The order of the low levels of LiHe₂H⁶⁺ (line with spacings R, 2R/3 and R, R = 1.25 bohr)

Two electrons move in the continuum around fixed nuclei: He(1), Li, H and He(2) lie on a line in that order, with spacings R, 2R/3 and R, where R = 1.25. In atomic units Ĥ = h₁ + h₂ + 1/r₁₂, with h = −∇²/2 − 2/r_He(1) − 3/r_Li − 1/r_H − 2/r_He(2). Energies omit the nuclear repulsion, 3/0.8333 + 2/1.25 + 6/1.25 + 2/2.0833 + 6/2.0833 + 4/3.3333 ≈ 15.040. The point group is C∞v, of whose rotations about the z axis only multiples of 45° are used to sort the states. Levels are numbered 1¹Σ⁺, 2¹Σ⁺, … in each sector. How much of their order can be proved?

Bounds are rounded outwards (lower ones down, upper ones up). Gaps come from the printed numbers.

The states of h below −1.51 are counted by the eigenvalues above 1 of its Birman–Schwinger kernel. Expanding that in 2024 Sturmians, with a bound on the rest, shows that eigenvalue number 29 is at most 0.985, so there are only 28: 10×σ + 5×π + 3×δ + φ. Gaussian orbitals |i⟩ approximate those, and 2×π + 3×σ more allow for correlation. Bounds on their residuals prove h ≥ Σ eᵢ|i⟩⟨i| − 1.51(1 − P), where P projects on all 35. These are the main ones used below, with their radius about the centre of charge, their mean inverse distance from each kind of centre (which shows where they sit) and their e:

orbital | √⟨r²⟩ | ⟨1/r_He(1)⟩ | ⟨1/r_Li⟩ | ⟨1/r_H⟩ | ⟨1/r_He(2)⟩ | e
1σ | 0.647 | 0.81 | 3.00 | 1.24 | 0.49 | −8.289
2σ | 1.44 | 1.46 | 0.91 | 1.00 | 0.68 | −5.471
3σ | 1.66 | 0.98 | 0.83 | 0.86 | 1.32 | −5.004
1π | 1.32 | 0.65 | 1.00 | 0.83 | 0.47 | −3.987
4σ | 1.6 | 0.57 | 1.00 | 1.17 | 1.26 | −3.840
5σ | 1.8 | 0.75 | 0.78 | 0.75 | 0.42 | −3.128
2π | 1.9 | 0.58 | 0.62 | 0.67 | 0.59 | −2.954

Without repulsion a configuration has its bare energy, the sum of its e. A state with an electron outside P is only known to lie above −8.289 − 1.51 = −9.799, a ceiling on every bound from these orbitals. Bazley's projection restores part of the repulsion: by Cauchy–Schwarz, 1/r₁₂ is at least the operator that is (Q r₁₂ Q)⁻¹ on a set Q of configurations and 0 elsewhere, so that replacement lowers every level. Here Q holds all 1225 products, and the true Ĥ in the same space gives upper bounds (37 s). Each gap is relative to the level's distance below the one-electron ion at −8.277.

level | leading configuration (uncertified) | its bare energy | lower | upper | gap
1¹Σ⁺ | (1σ)² 96% | −8.289 − 8.289 = −16.578 | −14.994 | −14.824 | 2.6%
1³Σ⁺ | 1σ 2σ 94% | −8.289 − 5.471 = −13.760 | −13.021 | −12.989 | 0.68%
2¹Σ⁺ | 1σ 2σ 85% | −8.289 − 5.471 = −13.760 | −12.922 | −12.872 | 1.1%
2³Σ⁺ | 1σ 3σ 94% | −8.289 − 5.004 = −13.293 | −12.667 | −12.633 | 0.78%
3¹Σ⁺ | 1σ 3σ 83% | −8.289 − 5.004 = −13.293 | −12.568 | −12.486 | 1.9%
1³Π | 1σ 1π 97% | −8.289 − 3.987 = −12.276 | −11.477 | −11.443 | 1.1%
3³Σ⁺ | 1σ 4σ 97% | −8.289 − 3.840 = −12.129 | −11.428 | −11.384 | 1.4%
1¹Π | 1σ 1π 94% | −8.289 − 3.987 = −12.276 | −11.381 | −11.318 | 2.1%
4¹Σ⁺ | 1σ 4σ 90% | −8.289 − 3.840 = −12.129 | −11.276 | −11.161 | 4.0%
4³Σ⁺ | 1σ 5σ 96% | −8.289 − 3.128 = −11.417 | −10.784 | −10.744 | 1.6%
5¹Σ⁺ | 1σ 5σ 91% | −8.289 − 3.128 = −11.417 | −10.757 | −10.699 | 2.4%
2³Π | 1σ 2π 97% | −8.289 − 2.954 = −11.243 | −10.678 | −10.649 | 1.2%
2¹Π | 1σ 2π 96% | −8.289 − 2.954 = −11.243 | −10.670 | −10.637 | 1.4%

The same calculation puts every other level at −10.285 or above, so exactly 5·1 + 2·2 + 4·3 + 2·6 = 33 states lie lower, counting each level's spin and spatial degeneracy. The proved order is 1¹Σ⁺ < 1³Σ⁺ < 2¹Σ⁺ < 2³Σ⁺ < 3¹Σ⁺ < 1³Π < 3³Σ⁺ < 1¹Π < 4¹Σ⁺ < {4³Σ⁺, 5¹Σ⁺} < {2³Π, 2¹Π}, with overlapping enclosures in braces. Repulsion puts 3³Σ⁺ below 1¹Π, although 1σ 4σ starts 0.147 above 1σ 1π.

Separate Temple–Lehmann bounds with correlated Gaussians narrow 1¹Σ⁺ to [−14.8363711, −14.8362892], 1³Σ⁺ to [−12.99348, −12.99119], 2¹Σ⁺ to [−12.87707, −12.87653], 3¹Σ⁺ to [−12.49604, −12.49521] and 1³Π to [−11.44773, −11.44649].

Where one configuration makes up at least half of both a triplet and a singlet of the same symmetry, the best of these enclosures test Hund's rule. The means are those of the pure configuration in each spin:

configuration | levels | ⟨r₁₂⟩ | ⟨1/r₁₂⟩ | singlet − triplet | lower level
1σ 2σ | 1³Σ⁺, 2¹Σ⁺ | 1.46, 1.30 | 0.795, 0.984 | [0.11412, 0.11695] | triplet
1σ 3σ | 2³Σ⁺, 3¹Σ⁺ | 1.75, 1.72 | 0.651, 0.792 | [0.13696, 0.17179] | triplet
1σ 1π | 1³Π, 1¹Π | 1.37, 1.25 | 0.860, 1.04 | [0.06549, 0.12973] | triplet
1σ 4σ | 3³Σ⁺, 4¹Σ⁺ | 1.71, 1.65 | 0.733, 0.956 | [0.108, 0.267] | triplet
1σ 5σ | 4³Σ⁺, 5¹Σ⁺ | 1.71, 1.69 | 0.689, 0.769 | [−0.013, 0.085] | undecided
1σ 2π | 2³Π, 2¹Π | 1.91, 1.90 | 0.606, 0.625 | [−0.021, 0.041] | undecided